Hydrogen in a three-quarter ball with a harmonic potential: local-energy bounds

In atomic units, H = −½∇² − 1/r + 2r² acts in the 3D continuum region r < 1, 0 < φ < 3π/2, with ψ = 0 at r = 1 and ψ = 0 on the flat part of the boundary. The wave function is regular at r = 0. Bound E, the lowest level with the angular factor (sin θ)^(2/3) sin(2φ/3), from both sides. Levels are counted within that sector.

Bounds, including intermediate ones, are rounded outwards (lower ones down, upper ones up). Gaps and shortfalls come from the printed numbers.

The term 2r² is at least 0. Removing the wall at r = 1 lowers every level, to the Coulomb level n = 2/3 + 1 = 5/3, so E ≥ −1²/(2·(5/3)²) = −0.1800. A share 0.15 of the kinetic energy holds −1/r above its level n = 5/3, −0.18/0.15. The other 0.85 sees the empty cavity, whose lowest level exceeds 8.221, so E ≥ 0.85·8.221 − 0.18/0.15 ≥ 5.787. The tangent 1/r ≤ (13/72)/r² + 18/13 turns the empty cavity's Bessel order 7/6 into 1. That function's first positive zero exceeds 3.831, so E ≥ 3.831²/2 − 18/13 ≥ 5.953.

The angular factor is an eigenfunction of the angular Laplacian with eigenvalue −10/9. Put r = x and write the radial function as r^(2/3) f(x). On 0 < x < 1,
  Hf = [−3x f″ − 10f′ − (6 − 12x³)f]/(6x).
The boundary condition is f(1) = 0. If f > 0 inside, E lies between the extremes of the local energy e = Hf/f (Barta). For e to stay finite, f needs f′(0) = −(3/5)f(0) (the cusp) and f″(1) = −(10/3)f′(1).

For f = a₀ + a₁x + a₂x² + a₃x³ that means 3a₀ + 5a₁ = 0, a₀ + a₁ + a₂ + a₃ = 0 and 5a₁ + 13a₂ + 24a₃ = 0, so f = 55 − 33x − 63x² + 41x³ = (1 − x)(55 + 22x − 41x²). Then e = (306 + 41x + 110x² + 44x³ − 82x⁴)/(55 + 22x − 41x²), which is least near x = 0.12 and greatest at x = 1, so 5.47 ≤ E ≤ 419/36.

Degree 4 allows:
  f = (1 − x)(5 + 2x − 5x² + x³) = 5 − 3x − 7x² + 6x³ − x⁴,
  f′ = −3 − 14x + 18x² − 4x³,
  f″ = −14 + 36x − 12x²,
  6x·Hf = 200x − 246x² + 100x³ − 30x⁴ − 84x⁵ + 72x⁶ − 12x⁷,
  e = (100 − 23x + 27x² + 12x³ − 30x⁴ + 6x⁵)/(15 + 6x − 15x² + 3x³).
Expand both polynomials in x^j(1 − x)^(5 − j):
j | numerator | denominator | ratio
0 | 100 | 15 | 6.67
1 | 477 | 81 | 5.89
2 | 935 | 159 | 5.88
3 | 955 | 144 | 6.63
4 | 483 | 60 | 8.05
5 | 92 | 9 | 10.22
The denominators are positive, so f has no other zero and e is a weighted mean of the ratios. Rows 2 and 5, rounded outwards, prove 5.88 ≤ E ≤ 10.23.

Degree 6 does better:
  f = (1 − x)(35 + 14x − 37x² − 15x³ + 30x⁴ − 9x⁵) = 35 − 21x − 51x² + 22x³ + 45x⁴ − 39x⁵ + 9x⁶,
  f′ = −21 − 102x + 66x² + 180x³ − 195x⁴ + 54x⁵,
  f″ = −102 + 132x + 540x² − 780x³ + 270x⁴,
  6x·Hf = 1452x − 750x² − 3132x³ + 3768x⁴ − 1728x⁵ + 210x⁶ + 540x⁷ − 468x⁸ + 108x⁹,
  e = (242 + 117x − 405x² + 223x³ − 65x⁴ − 30x⁵ + 60x⁶ − 18x⁷)/(35 + 14x − 37x² − 15x³ + 30x⁴ − 9x⁵).
Expand both polynomials in x^j(1 − x)^(7 − j):
j | numerator | denominator | ratio
0 | 242 | 35 | 6.914
1 | 1811 | 259 | 6.992
2 | 5379 | 782 | 6.879
3 | 8423 | 1235 | 6.820
4 | 7587 | 1105 | 6.866
5 | 3900 | 566 | 6.890
6 | 1068 | 156 | 6.846
7 | 124 | 18 | 6.889
Rows 3 and 1, rounded outwards, prove 6.820 ≤ E ≤ 6.993. Subdivision sharpens that to 6.863 ≤ E ≤ 6.938, with e least near x = 0.58.

The next level in the sector is Δ ≈ 17.6 higher. Polynomials fitted to flatten e about a numerical solution's energy, checked exactly, give:
degree | lower | upper | gap/Δ | seconds
5 | 6.66 | 7.11 | 0.026 | 0.007
7 | 6.864 | 6.881 | 9.7e-4 | 0.01
9 | 6.87226 | 6.87261 | 2.0e-5 | 0.01
11 | 6.8724336 | 6.8724392 | 3.2e-7 | 0.02

At E ≈ 6.872 the eigenfunction's series begins 1 − 0.6x − 1.45x² + 0.696x³ + 0.888x⁴ − 0.375x⁵, and f/35 begins 1 − 0.6x − 1.46x² + 0.629x³ + 1.29x⁴ − 1.11x⁵. The printed f of degree 6 has ⟨r⟩ ≈ 0.5459, against 0.5461 for the eigenfunction (both uncertified). Its bounds are 0.0043 Δ apart, while its mean energy is only 4.1e-7 Δ above E (from unrounded values). The comparison bounds fall short of the best upper bound by 0.40 Δ (free atom), 0.062 Δ (shared kinetic energy) and 0.052 Δ (inverse-square tangent).

The sector's lowest level of H + g/r is concave in g, with slope ⟨1/r⟩. Local-energy bounds put it above 7.07949 at g = 0.1, above 6.66458 at g = −0.1 and below 6.87244 at g = 0. The two chords give 2.0705 ≤ ⟨1/r⟩ ≤ 2.0786.